Counting the levels of the smeared Cornell potential for bottomonium

In the continuum in three dimensions, H = −0.2∇² + V(r), in GeV and GeV⁻¹, for two quarks of mass 5, with V(r) = −0.6 erf(2r)/r + 0.18r. For E = 1.4, 1.1 and 0.8, limit the number N(ℓ) of levels below E with angular momentum ℓ, and the total Σ(2ℓ + 1)N(ℓ).

Limits and their constants are rounded outwards to the digits shown (lower ones down, upper ones up), before being turned into whole counts. The tables' limits and the percentages come from the printed numbers.

In t = ln r, N(ℓ) counts the levels of −d²/dt² − q below −λ², where λ = ℓ + ½ and q = r²(E − V)/0.2. At E = 1.4, q = 7r² − 0.9r³ + 3r erf(2r), which peaks at r ≈ 5.4 and vanishes at 8.19. As q ≤ 78.61 ≤ 9.5², only ℓ ≤ 8 can count (Hardy). Each nodal interval needs its own share of ∫q₊^p dt, where q₊ = max(q, 0) (Bargmann for p = 1, otherwise Glaser–Martin–Grosse–Thirring):
∫q₊ dt ≈ 93.684, times 1/2, gives N ≤ 46.85/λ
∫q₊² dt ≈ 4915.6, times 3/16, gives N ≤ 921.7/λ³
∫q₊⁴ dt ≈ 2.0838×10⁷, times 945/8192, gives N ≤ 2404000/λ⁷
Solvable wells in t, with y ∝ r^b, give both limits. Morse's c + A(2y − y²) has ⌈(√A − √(λ² − c))/|b| − ½⌉ levels. A negative count means none. Interval arithmetic proves:
(a) Aimed at ℓ = 0, y = (r/5.4)² allows q ≥ 78(2y − y²), so N ≥ ⌈3.915 − λ/2⌉.
(b) Aimed at ℓ = 0, y = (r/5.4)^(3/2) allows q ≤ 80(2y − y²), so N ≤ ⌈5.463 − 2λ/3⌉.
The table has the three integral limits that depend on λ, which are to be rounded down, and the lettered ones, which are to be rounded up. Then come the range that all the limits prove, and the true N from a validated node count.
ℓ | p=1 | p=2 | p=4 | (a) | (b) | proved | N
0 | 93.7 | 7380 | 308000000 | 3.66 | 5.13 | 4–6 | 5
1 | 31.3 | 274 | 141000 | 3.16 | 4.47 | 4–5 | 4
2 | 18.8 | 58.99 | 3940 | 2.66 | 3.80 | 3–4 | 4
3 | 13.4 | 21.5 | 374 | 2.16 | 3.13 | 3–4 | 3
4 | 10.5 | 10.2 | 64.4 | 1.66 | 2.47 | 2–3 | 3
5 | 8.52 | 5.54 | 15.8 | 1.16 | 1.80 | 2 | 2
6 | 7.21 | 3.36 | 4.91 | 0.66 | 1.13 | 1–2 | 1
7 | 6.25 | 2.19 | 1.81 | 0.16 | 0.47 | 1 | 1
8 | 5.52 | 1.51 | 0.75 | −0.34 | −0.20 | 0 | 0
The total, 135, is bracketed by 4 + 12 + 15 + 21 + 18 + 22 + 13 + 15 = 120 and 6 + 15 + 20 + 28 + 27 + 22 + 26 + 15 = 159. For ℓ ≤ 8, Bargmann alone allows 811, and all the integrals 566. Numerically, as λ rises from ½, N drops at λ ≈ 1.33, 3.00, 4.67, 6.35 and 8.03. These have Σλ ≈ 23.38 and Σλ³ ≈ 905.0, which are 50% and 98% of their Lieb–Thirring limits, 46.85 and 921.7.

At E = 1.1, q = 5.5r² − 0.9r³ + 3r erf(2r), which peaks at r ≈ 4.3 and vanishes at 6.62. As q ≤ 43.05 ≤ 7.5², only ℓ ≤ 6 can count. The integrals are about 52.496, 1507.0 and 1911500, so N ≤ 26.25/λ, 282.6/λ³ and 220600/λ⁷.
(a) Aimed at ℓ = 0, y = (r/4.3)² allows q ≥ 43(2y − y²), so N ≥ ⌈2.778 − λ/2⌉.
(b) Aimed at ℓ = 0, y = (r/4.3)^(3/2) allows q ≤ 44(2y − y²), so N ≤ ⌈3.923 − 2λ/3⌉.
ℓ | p=1 | p=2 | p=4 | (a) | (b) | proved | N
0 | 52.5 | 2270 | 28300000 | 2.52 | 3.59 | 3–4 | 4
1 | 17.5 | 83.8 | 13000 | 2.02 | 2.93 | 3 | 3
2 | 10.5 | 18.1 | 362 | 1.52 | 2.26 | 2–3 | 2
3 | 7.50 | 6.60 | 34.3 | 1.02 | 1.59 | 2 | 2
4 | 5.84 | 3.11 | 5.91 | 0.52 | 0.93 | 1 | 1
5 | 4.78 | 1.70 | 1.45 | 0.02 | 0.26 | 1 | 1
6 | 4.04 | 1.03 | 0.45 | −0.48 | −0.41 | 0 | 0
The total, 57, is bracketed by 3 + 9 + 10 + 14 + 9 + 11 = 56 and 4 + 9 + 15 + 14 + 9 + 11 = 62.

At E = 0.8, q = 4r² − 0.9r³ + 3r erf(2r), which peaks at r ≈ 3.3 and vanishes at 5.10. As q ≤ 21.12 ≤ 5.5², only ℓ ≤ 4 can count. The integrals are about 26.678, 376.745 and 114750, so N ≤ 13.34/λ, 70.64/λ³ and 13240/λ⁷.
(a) Aimed at ℓ = 3, y = (r/3.1)^(3/2) allows q ≥ −6.53 + 27(2y − y²), so N ≥ ⌈2.964 − 2√(λ² + 6.53)/3⌉.
(b) Aimed at ℓ = 0, y = (r/3.3)² allows q ≥ 21(2y − y²), so N ≥ ⌈1.791 − λ/2⌉.
(c) Aimed at ℓ = 0, y = (r/3.3)^(3/2) allows q ≤ 22(2y − y²), so N ≤ ⌈2.627 − 2λ/3⌉.
ℓ | p=1 | p=2 | p=4 | (a) | (b) | (c) | proved | N
0 | 26.7 | 566 | 1700000 | 1.22 | 1.54 | 2.30 | 2–3 | 3
1 | 8.90 | 20.94 | 775 | 0.98 | 1.04 | 1.63 | 2 | 2
2 | 5.34 | 4.53 | 21.7 | 0.58 | 0.54 | 0.97 | 1 | 1
3 | 3.82 | 1.65 | 2.06 | 0.07 | 0.04 | 0.30 | 1 | 1
4 | 2.97 | 0.78 | 0.36 | −0.49 | −0.46 | −0.37 | 0 | 0
The total, 21, is bracketed by 2 + 6 + 5 + 7 = 20 and 3 + 6 + 5 + 7 = 21.